Delsarte–Yudin bounds for 13 particles on the sphere S⁸ with the logarithmic repulsion −ln r

N = 13 classical particles lie on the unit sphere in ℝ⁹, and r is the chord between two. The energy E sums −ln r over all 78 pairs, and E₀ is its minimum.

Bounds are rounded outwards (lower ones down, upper ones up). Gaps come from the printed bounds.

With t = x·y = 1 − r²/2, a pair has f(t) = −½ ln(2 − 2t). The zonal polynomials of S⁸ are P₁ = t, P₂ = (9t² − 1)/8, P₃ = (11t³ − 3t)/8, P₄ = (143t⁴ − 66t² + 3)/80, … By the addition theorem, each structure factor S_k = 1 + (2/13) Σ_pairs P_k(t) is a sum of squares. For h = Σ c_k P_k,
E = 84.5 c₀ − 6.5 h(1) + Σ_pairs (f − h) + 6.5 Σ_(k≥1) c_k S_k,
so E₀ ≥ 84.5 c₀ − 6.5 h(1) if h ≤ f and c₁, c₂, … ≥ 0.

Where should h touch f? The uniform moments are ⟨t^j⟩ = 0, 1/9, 0, … If S₁ to S_m vanished, a particle's 12 partners would have Σ t^j = 13⟨t^j⟩ − 1 = −1, 4/9, −1, … up to j = m. Rule m, the Gauss or Radau quadrature for these sums, puts w partners at each root t of a polynomial. As f's derivatives are nonnegative, its Hermite interpolant there is an h ≤ f. Each has c_k ≥ 0, and proves E₀ ≥ 6.5 Σ w f. The last column is the rule's own 1 + Σ w P_(m+1)(t), which no real configuration can make negative. All entries are calculated from the unrounded t and w.
m | polynomial | t (w) | f(t) | lower bound | S_(m+1)
1 | 12t + 1 | −1/12 (12) | −0.3866 | −30.155 | −0.41
2 | (t + 1)(99t + 5) | −1 (0.41), −0.051 (11.59) | −0.6931, −0.3712 | −29.823 | 0.80
At m = 3, 27t² + 72t + 5 has a root outside (−1, 1). Rule 2 has S₄ = 1.8, S₅ = 0.48, S₆ = 1.3, S₇ = 0.65, S₈ = 1.5, and nothing negative up to k = 14, so by duality those degrees add nothing.

For an explicit h of degree 2, round the nodes to −1, −0.1, −0.1 (doubled where h is tangent). Calculated unrounded and shown to 5 decimals, f's divided differences are
order 0: −0.69315, −0.39423, −0.39423
order 1: 0.33213, 0.45455
order 2: 0.13602
h = −0.69315 + 0.33213(t + 1) + 0.13602(t + 1)(t + 0.1)
= −0.34741 + 0.48175t + 0.13602t²
= −0.3323 + 0.48175 P₁ + 0.1209 P₂.
Here f − h = (t + 1)(t + 0.1)² f⁽³⁾(ξ)/6 ≥ 0, h(1) = 0.27035 and E₀ ≥ −29.84.

The best of 1000 numerical descents has, numerically, 2 kinds of site (9 + 4). Its pairs lie at t = −1/2 (×9), −1/3 (×6), 0 (×63), where f = −0.5493, −0.4904, −0.3466. Its verified energy gives −29.823 ≤ E₀ ≤ −29.720. Random positions average −24.444, so the correlation energy (the amount that the upper bound saves) is 5.276. Relative to the correlation energy, the gap is 8.2% at degree 1 and 2.0% at 2.

Of the remaining gap of 0.103, Σ (f − h) supplies 96.1% (all shares are uncertified, and from unrounded values). Here the trial's pairs are assigned to the relaxed optimum's nearest shell in t:
r | partners, relaxed | partners, trial | share of gap
1.449 | 11.6 | 12 | 96.1%
2.000 | 0.41 | 0 | 0%
The S_k supply 3.9%. Forbidding P_k at degree 2 adds the last column to the relative gap. A 0 means zero within the solvers' tolerance.
k | c_k | relaxed S_k | trial S_k | share of gap | loss
1 | 0.491 | 0 | 0 | 0% | 459%
2 | 0.128 | 0 | 0.0048 | 3.9% | 6.3%

No slack term can exceed the gap, so a ground state has every r ≥ 0.91 (by interval bounds on the last f − h; the trial's least is 1.414) and S₁ ≤ 0.103/(6.5c₁) ≤ 0.033, or |Σx| ≤ 0.66.